Six neutrons in the 0i13/2 shell with an attraction in J = 10 pairs alone: bounds on the ground state

Six neutrons occupy one j = 13/2 orbit, a finite basis of 14 states. In MeV,
H = −n₁₀,
where n_J counts the pairs of angular momentum J = 0, 2, …, 12. The lowest level thus has as many J = 10 pairs as its quantum numbers permit. Bound E, the lowest of the 151 levels with any total spin I.

After allowing for any numerical error, bounds are rounded outwards (lower ones down, upper ones up), and the certificate's collected terms down. Gaps and percentages come from the printed numbers.

⟨H⟩ depends only on the mean n_J ≥ 0, so minimizing it under any conditions that every state obeys bounds E from below. There are 6·5/2 = 15 pairs, so E ≥ 15·(−1) = −15. That minimum has n₁₀ = 15.

The square of the rank-k multipole operator (k = 1, …, 13) can't be negative. Recoupled into pairs, it is G_k = 6 + 2 Σ R_k(J) n_J ≥ 0, with R_k(J) = −14{13/2 13/2 J; 13/2 13/2 k} (a 6j symbol). With v particles unpaired (the seniority), the quasi-spin Casimir gives n₀ = (6 − v)(10 − v)/28. The levels divide into 1 with v = 0, 6 with v = 2, 48 with v = 4 and 96 with v = 6, so n₀ ≤ 15/7.

Of these 14 inequalities the minimum violates four. Each step imposes the violated one that raises the bound most. Bounds come from the unrounded minima.
1. G₇ = 6 − (1385670 n₀ − 330429 n₂ − 177745 n₄ + 409149 n₆ − 465201 n₈ + 488675 n₁₀ + 155727 n₁₂)/692835 is −4.58 there. Imposing G₇ ≥ 0 gives E ≥ −11.68, at n₈ ≈ 3.33 and n₁₀ ≈ 11.67. In its place, G₂ (which was −8.4) would give −12.16, G₈ (which was −4.5) would give −13.34 and G₃ (which was −0.62) would give −14.52.
2. G₈ = 6 + (41990 n₀ − 17119 n₂ + 7885 n₄ − 3489 n₆ + 4401 n₈ − 14675 n₁₀ − 1703 n₁₂)/20995 is −1.46 there. Imposing G₈ ≥ 0 gives E ≥ −10.88, at n₀ ≈ 0.411, n₈ ≈ 3.71 and n₁₀ ≈ 10.88. In its place, G₂ (which was −7.9) would give −11.23 and G₉ (which was −0.64) would give −11.62.
3. G₉ = 6 − (193154 n₀ − 96577 n₂ + 74727 n₄ − 68471 n₆ + 59179 n₈ + 38051 n₁₀ + 2171 n₁₂)/96577 is −1.38 there. Imposing G₉ ≥ 0 gives E ≥ −10.20, at n₀ ≈ 0.280, n₆ ≈ 1.02, n₈ ≈ 3.50 and n₁₀ ≈ 10.19. In its place, G₂ (which was −6.7) would give −10.41.
4. G₂ = 6 + (260 n₀ + 213 n₂ + 115 n₄ − 6 n₆ − 106 n₈ − 125 n₁₀ + 13 n₁₂)/130 is −6.1 there. Imposing G₂ ≥ 0 gives E ≥ −9.98, at n₀ ≈ 0.48269, n₂ ≈ 1.2345, n₄ ≈ 1.9416, n₈ ≈ 1.3639 and n₁₀ ≈ 9.9773.
5. G₃ = 6 − (48620 n₀ + 31603 n₂ + 2105 n₄ − 19994 n₆ − 16654 n₈ + 10725 n₁₀ + 17303 n₁₂)/24310 is −0.206 there. Imposing G₃ ≥ 0 gives E ≥ −9.98, at n₀ ≈ 0.425, n₂ ≈ 1.14, n₄ ≈ 2.14, n₆ ≈ 0.0777, n₈ ≈ 1.25 and n₁₀ ≈ 9.97.
Now all 14 hold. For a certificate, subtract the conditions with rounded multipliers, collect terms, and give all 15 pairs the lowest coefficient:
H ≥ H − 0.2885 G₇ − 0.7336 G₈ − 0.451 G₉ − 0.05248 G₂ − 0.02418 G₃
≥ −9.2986 − 0.0448 n₀ − 0.0450 n₂ − 0.0449 n₄ − 0.0450 n₆ − 0.0450 n₈ − 0.0450 n₁₀ + 0.1464 n₁₂
≥ −9.2986 − 15·0.0450 ≥ −9.98.
Leaving out one group at a time, the linear program falls to −12.06 without the odd-rank G_k and to −11.62 without the even-rank G_k, and can spare seniority.

Trial states in this sector bound E from above. The one of seniority 0, with n_J ≈ 2.14, 0.71, 1.29, 1.86, 2.43, 3.00, 3.57, gives E ≤ −2.99. The best vector in 151 determinants (10 ms), with n_J ≈ 0.14, 1.01, 2.04, 1.64, 2.50, 6.56, 1.11, gives E ≤ −6.56. The best vector's excess of 3.42 MeV over −9.98 comes from the certificate's terms (multiplier times value in the unrounded state), led by 0.7336·1.80 for G₈ (39%), 0.451·2.16 for G₉ (28%), 0.2885·2.55 for G₇ (22%), 0.1914·1.11 for n₁₂ (6%) and 0.02418·3.59 for G₃ (3%).

For O of the form a†a†a† (T1) or a†a†a (T2), the three-body terms of O†O + OO† ≥ 0 cancel, which leaves 34 matrix conditions on the n_J, of size ≤ 7. Step 5 violates 23, above all T2 at rank 11/2. That one implies −97 n₀ + 30 n₂ + 25 n₄ + 76 n₆ + 85 n₈ − 47 n₁₀ − 3 n₁₂ ≥ 0, where step 5 has −310, and this cut alone gives −8.21. With all 34, a minimum (uncertified) has n_J ≈ 0.15, 1.29, 2.06, 1.21, 2.34, 7.36, 0.59.
conditions | E ≥ | gap | time
sum rules | −15.00 | 272% | <1 ms
linear program | −9.98 | 110% | 1 ms
+ T1 | −8.59 | 65% | 30 ms
+ T2 | −7.36 | 26% | 60 ms
Gaps to the upper bound are shares of the 3.10 MeV of binding below −3.46, the mean energy of all states. So −7.36 ≤ E ≤ −6.56 MeV, with the lower bound from the T2 row, whose own certificate isn't printed.

At fixed I, Σ J(J + 1) n_J is fixed too, and each spin gets its own two lower bounds and upper bound. Here are eight of them.
I | levels | linear program | + T1, T2 | E ≤
0 | 4 | −9.80 | −7.36 | −5.74
1 | 1 | −9.76 | −7.17 | −3.65
2 | 7 | −9.86 | −7.35 | −5.91
3 | 5 | −9.89 | −7.33 | −4.33
4 | 11 | −9.91 | −7.29 | −6.56
5 | 7 | −9.92 | −7.25 | −5.35
6 | 13 | −9.94 | −7.20 | −6.25
7 | 9 | −9.96 | −7.14 | −4.81
The ground state lies at or below −6.56. Run on all 24 possible spins, listed or not, the linear program excludes none. Adding T1 and T2 leaves I ≤ 13, the least bound among the rest being −6.49 at I = 14.